Temple's bound for an excited level of H₁₀⁹⁺ as a 5-pointed star

Nuclei 1–5 (charge 1) are at height z = 0, 1.275 from the z axis, at azimuths 0°, 72°, …, 288°; nuclei 6–10 (charge 1) are at height z = 0, 2.175 from the z axis, at azimuths 36°, 108°, …, 324°. They are held fixed. An electron in ℝ³, at distances r₁, …, r₁₀ from them, has H = −½Δ − 1/r₁ − … − 1/r₁₀ in atomic units. We enclose the lowest level E that transforms like z under D₅h, about the centroid, from a trial function's mean ⟨H⟩ and variance σ².

Bounds are rounded outwards (lower ones down, upper ones up), and gaps come from the printed numbers. Each basis's ⟨H⟩ and Eckart's numerator are rounded up, and ρ and Eckart's denominator down.

The point group D₅h makes the sites within {1–5} and {6–10} equivalent. The distances, which the sums use unrounded, are
site | to 1–5 | to 6–10 | others' charge/distance, summed
1 | 1.50 (×2), 2.43 (×2) | 1.37 (×2), 2.84 (×2), 3.45 | 4.62
6 | 1.37 (×2), 2.84 (×2), 3.45 | 2.56 (×2), 4.14 (×2) | 3.72

All trial functions below have E's symmetry. If ρ is at most the next level of that symmetry, then ⟨(H−E)(H−ρ)⟩ ≥ 0, so E ≥ ⟨H⟩ − σ²/(ρ − ⟨H⟩) once ⟨H⟩ < ρ. Birman–Schwinger with N Sturmian shells on each of the 10 sites and a bounded tail certifies these floors under the first three such levels:
N | lowest | second | third | time
2 | −6.32 | −6.04 | −5.56 | 10 ms
4 | −3.96 | −2.97 | −2.67 | 10 ms
6 | −3.80 | −2.55 | −2.33 | 20 ms
8 | −3.78 | −2.52 | −2.29 | 30 ms
12 | −3.78 | −2.52 | −2.28 | 0.1 s
20 | −3.777 | −2.510 | −2.277 | 3.4 s
So take ρ = −2.51.

Now give each site Gaussians with exponents 0.025×2.5ʲ, j = 0–16 for p, 0–7 for d and 2–5 for f, and keep their combinations of that symmetry; the interval integrals take 17 s. Temple uses the Ritz vector, and Lehmann's bound is Temple's maximized over the basis, which grows in j or in angular momentum, whichever gives the smaller σ². The split is the percentage of σ² within 0.08 of a site, from 0.08 to 0.8, and beyond 0.8 (uncertified).
basis | size | ⟨H⟩ | σ² ≤ | split | Temple | Lehmann | its gap/(−E)
p, j≤4 | 10 | −3.7457 | 0.102 | <1/28/72 | −3.829 | −3.797 | 1.4%
pd, j≤4 | 20 | −3.7730 | 0.0336 | 1/57/42 | −3.800 | −3.794 | 0.56%
pd, j≤6 | 28 | −3.77439 | 0.0142 | 2/19/79 | −3.7857 | −3.7790 | 0.12%
pdf, j≤6 | 44 | −3.77662 | 0.00239 | 14/68/18 | −3.7786 | −3.7782 | 0.042%
pdf, j≤8 | 50 | −3.776650 | 0.000644 | 17/20/63 | −3.77716 | −3.77687 | 0.0058%
pdf, j≤11 | 56 | −3.776650 | 0.000524 | 1/21/78 | −3.77707 | −3.77677 | 0.0032%
pdf, j≤16 | 66 | −3.776650 | 0.000532 | 3/20/77 | −3.77708 | −3.77677 | 0.0032%
In the last row Temple's bound is 0.000532/1.27 ≈ 0.00042 under ⟨H⟩, and doesn't beat the Sturmian floor −3.777.

Raising the top exponent from 6.1 to 38 divides σ² by 3.7 and lifts Temple's bound by 0.0014, while the unrounded ⟨H⟩ moves by 2×10⁻⁵. In the row pd, j≤6, Lehmann's vector cuts Temple's error, measured from −3.776650, 3.9-fold although only 86% of it is the wanted state; 14% is the last row's second Ritz state, at −2.51.

Leaving out some of the 66 functions moves the two unrounded bounds as follows:
left out | ⟨H⟩ rises by | Lehmann falls by
j>8 | 3.1×10⁻⁷ | 9.9×10⁻⁵
exponents up to 0.0625 | 2.6×10⁻⁶ | 1.5×10⁻⁵
d | 0.0012 | 0.00055
f | 0.0022 | 0.00080
those on {1–5} | 0.056 | 0.021
those on {6–10} | 0.00060 | 0.0034

The second level's floor from N = 2, −6.04, is under E itself and can't serve as ρ. With ρ = −2.97 from N = 4, Temple's last gap would be 0.00066 in place of 0.00042. Lehmann's method with two levels under ρ = −2.28 gives E ≥ −3.77692, no gain. Its floor for the second level of this symmetry is no better than the Sturmian one, which, with the second Ritz value, puts that level in [−2.51000, −2.50968], which is [1.26665, 1.26709] above E. By Eckart's inequality, at most (⟨H⟩ − E)/(ρ − E) ≤ 0.00012/1.26 ≤ 9.6×10⁻⁵ of the last Ritz vector's squared norm lies outside the true state. Altogether −3.77677 ≤ E ≤ −3.77665.